The ¹I terms of g¹⁴ with Coulomb repulsion in a trap: a test of Hund's first rule by pair counting

14 electrons occupy the 18 states of one l = 4 shell, without spin–orbit coupling. With n_λ the number of pairs of orbital angular momentum λ,
H = 100 n₀ + 37 n₁ + 25 n₂ − 2 n₃ − 5 n₄ − 21 n₅ − 14 n₆ − 21 n₇ + 26 n₈,
scaled and rounded from Coulomb repulsion between nodeless oscillator orbitals, less its monopole part. Bound E, the lowest of the six ¹I terms, and compare it with the term that Hund's rules pick.

Bounds are rounded outwards (lower ones down, upper ones up), the certificate's collected terms down, and the distance to Hund's term up. Gaps and percentages come from the printed numbers.

Hund's term ⁵N occurs once and contains the determinant with m = 4, …, −4 up and m = 4, 3, 2, 1, 0 down. That has n₀ = 5/9, n₁ = 5, n₂ = 25/9, n₃ ≈ 12.17, n₄ = 5, n₅ ≈ 20.02, n₆ = 65/9, n₇ ≈ 28.81 and n₈ = 85/9, so, from the unrounded numbers, E(⁵N) ≈ −620.29.

Minimizing ⟨H⟩ over mean n_λ ≥ 0, under conditions that every state obeys, bounds E from below. Of the 91 pairs, spin 0 makes Y = n₁ + n₃ + n₅ + n₇ = S(S + 1)/2 + 3·14·12/8 = 63 triplets. L = 6 fixes X = 2 n₁ + 6 n₂ + 12 n₃ + 20 n₄ + 30 n₅ + 42 n₆ + 56 n₇ + 72 n₈ at 42 + 14·12·20 = 3402. So E ≥ −1715.0, at n₅ = 651/13, n₆ = 28 and n₇ = 168/13. The squares of the charge and spin multipoles of rank k ≤ 8 can't be negative: G_k = 14 + 2 Σ R_k n_λ ≥ 0 and G′_k = 42 + 2 (Σ_(λ odd) − 3 Σ_(λ even)) R_k n_λ ≥ 0, with the 6j symbol R_k = 9(−1)^λ{4 4 λ; 4 4 k}. The four holes form pairs too. In a channel of w = 2λ + 1 (singlet) or 3(2λ + 1) (triplet) states, reordering the operators counts h_λ = n_λ + w(1 − 2·14/18) ≥ 0 of them, so n₀ ≥ 5/9, n₁ ≥ 5, n₂ ≥ 25/9, n₃ ≥ 35/3, n₄ ≥ 5, n₅ ≥ 55/3, n₆ ≥ 65/9, n₇ ≥ 25 and n₈ ≥ 85/9. With v particles unpaired (the seniority), the quasi-spin Casimir gives n₀ = (14 − v)(6 − v)/36. The levels divide into 1 with v = 2 and 5 with v = 4, so n₀ ≤ 4/3.

Each step imposes the violated condition that raises the bound most. Only the closest runners-up are named, and bounds come from the unrounded minima.
1. G₂ = 14 + (1540 n₀ + 1309 n₁ + 883 n₂ + 334 n₃ − 230 n₄ − 665 n₅ − 791 n₆ − 392 n₇ + 784 n₈)/770 is −64.6 there. Imposing G₂ ≥ 0 gives E ≥ −921.4, at n₂ ≈ 10.25, n₃ ≈ 12.33, n₄ ≈ 17.75 and n₇ ≈ 50.67. In its place, n₈ ≥ 85/9 would give −1337.3, n₁ ≥ 5 would give −1425.0 and G′₆ (which was −37) would give −1446.9.
2. G₄ = 14 + (2002 n₀ + 1001 n₁ − 299 n₂ − 949 n₃ − 467 n₄ + 581 n₅ + 721 n₆ − 784 n₇ + 196 n₈)/1001 is −48.7 there. Imposing G₄ ≥ 0 gives E ≥ −671.5, at n₂ ≈ 20.48, n₅ ≈ 28.79, n₆ = 7/5, n₇ ≈ 34.21 and n₈ ≈ 6.12. In its place, n₅ ≥ 55/3 would give −773.3, n₈ ≥ 85/9 would give −800.2 and G′₇ (which was −29) would give −814.7.
3. Imposing n₀ ≥ 5/9 gives E ≥ −646.9, at n₀ = 5/9, n₂ ≈ 20.09, n₅ ≈ 27.75, n₆ = 82/45, n₇ ≈ 35.25 and n₈ ≈ 5.53. In its place, G₆ (which was −34) would give −652.8.
4. G′₂ = 42 − (4620 n₀ − 1309 n₁ + 2649 n₂ − 334 n₃ − 690 n₄ + 665 n₅ − 2373 n₆ + 392 n₇ + 2352 n₈)/770 is −83.6 there. Imposing G′₂ ≥ 0 gives E ≥ −629.3, at n₀ = 5/9, n₂ ≈ 5.30, n₃ ≈ 19.71, n₅ ≈ 21.19, n₆ ≈ 11.12, n₇ ≈ 22.09 and n₈ ≈ 11.02. In its place, G₆ (which was −32) would give −629.5.
5. Imposing n₄ ≥ 5 gives E ≥ −624.2, at n₀ = 5/9, n₂ ≈ 1.37, n₃ ≈ 20.63, n₄ = 5, n₅ ≈ 23.64, n₆ ≈ 7.65, n₇ ≈ 18.73 and n₈ ≈ 13.43. In its place, G′₅ (which was −6.4) would give −628.1.
6. Imposing n₁ ≥ 5 gives E ≥ −623.5, at n₀ = 5/9, n₁ = 5, n₂ ≈ 8.60, n₃ ≈ 6.75, n₄ = 5, n₅ ≈ 17.87, n₆ ≈ 8.10, n₇ ≈ 33.38 and n₈ ≈ 5.74. In its place, G₇ (which was −12) would give −623.9.
7. Imposing n₈ ≥ 85/9 gives E ≥ −615.7, at n₀ = 5/9, n₁ = 5, n₂ ≈ 2.54, n₃ ≈ 8.16, n₄ ≈ 12.69, n₅ ≈ 21.63, n₆ ≈ 2.77, n₇ ≈ 28.21 and n₈ = 85/9. In its place, n₃ ≥ 35/3 would give −619.1.
8. G′₆ = 42 − (8580 n₀ + 143 n₁ − 4407 n₂ − 442 n₃ + 3090 n₄ + 1205 n₅ + 1803 n₆ + 152 n₇ + 48 n₈)/1430 is −3.94 there. Imposing G′₆ ≥ 0 gives E ≥ −605.5, at n₀ = 5/9, n₁ = 5, n₂ ≈ 3.13, n₃ ≈ 8.32, n₄ ≈ 10.91, n₅ ≈ 22.04, n₆ ≈ 3.95, n₇ ≈ 27.64 and n₈ = 85/9. In its place, n₂ ≥ 25/9 would give −611.6.
9. G′₃ = 42 + (2310 n₀ − 539 n₁ + 501 n₂ + 191 n₃ − 1095 n₄ + 245 n₅ + 357 n₆ − 392 n₇ − 588 n₈)/385 is −9.37 there. Imposing G′₃ ≥ 0 gives E ≥ −604.9, at n₀ = 5/9, n₁ = 5, n₂ ≈ 1.88, n₃ ≈ 11.99, n₄ ≈ 8.65, n₅ ≈ 19.47, n₆ ≈ 7.47, n₇ ≈ 26.53 and n₈ = 85/9. In its place, G₅ (which was −7.2) would give −605.0.
10. Imposing n₂ ≥ 25/9 gives E ≥ −599.6, at n₀ = 5/9, n₁ = 5, n₂ = 25/9, n₃ ≈ 10.40, n₄ ≈ 8.72, n₅ ≈ 20.88, n₆ ≈ 6.51, n₇ ≈ 26.73 and n₈ = 85/9.
11. Imposing n₃ ≥ 35/3 gives E ≥ −592.6, at n₀ = 5/9, n₁ = 5, n₂ = 25/9, n₃ = 35/3, n₄ ≈ 6.81, n₅ ≈ 20.34, n₆ ≈ 8.41, n₇ ≈ 25.99 and n₈ = 85/9. In its place, G₅ (which was −1.7) would give −596.7.
Now all 25 hold. For a certificate, subtract the conditions with rounded multipliers, collect terms, and give all 91 pairs the lowest coefficient:
H ≥ H − 8.75 G₂ − 82.5 h₀ − 32.23 h₁ − 25.68 h₈ − 15.68 h₂ − 5.5 h₃ + 9.864 (Y − 63) + 0.1193 (X − 3402)
≥ −592.552 − 0.003 n₁ + 0.001 n₂ − 0.001 n₄ − 0.001 n₅ − 0.001 n₆ − 0.001 n₇
≥ −592.552 − 91·0.003 ≥ −592.9. The unrounded certificate, which isn't printed, proves the stronger −592.6.

The best ¹I vector in 53 determinants, with n_λ ≈ 0.56, 5.26, 2.89, 12.46, 5.75, 19.24, 9.30, 26.03, 9.50, gives E ≤ −564.6. Its excess of 28.3 over −592.9 comes from the certificate's terms (multiplier times value in the unrounded state), led by 8.75·1.32 for G₂ (41%), 32.23·0.264 for h₁ (30%), 5.5·0.798 for h₃ (16%), 15.68·0.113 for h₂ (6%) and 25.68·0.0558 for h₈ (5%). The linear program (7 ms) leaves a gap of 50% of 55.7, that vector's distance to ⁵N. For O cubic in the fermion operators, O†O + OO† ≥ 0 has no three-body part. These T1 and T2 conditions (0.1 s) raise the bound to −582.0 (gap 31%).
So 38.2 ≤ E − E(⁵N) ≤ 55.7, with the lower bound from the run with T1 and T2, whose own certificate isn't printed. The ¹I terms obey Hund's first rule, as is proved from step 7 on.

Lower and upper bounds on the lowest term of each of these types, measured from ⁵N:
term | how many | linear program | + T1, T2 | at most
¹D | 5 | 31.9 | 45.2 | 56.1
¹F | 2 | 31.1 | 44.0 | 61.8
¹G | 6 | 30.2 | 42.5 | 67.0
¹H | 3 | 29.0 | 40.5 | 59.5
¹I | 6 | 27.6 | 38.2 | 55.7
¹K | 3 | 25.9 | 35.5 | 86.2
¹L | 5 | 24.0 | 32.5 | 42.1
¹M | 2 | 21.8 | 29.1 | 60.4
¹N | 3 | 19.5 | 27.9 | 59.8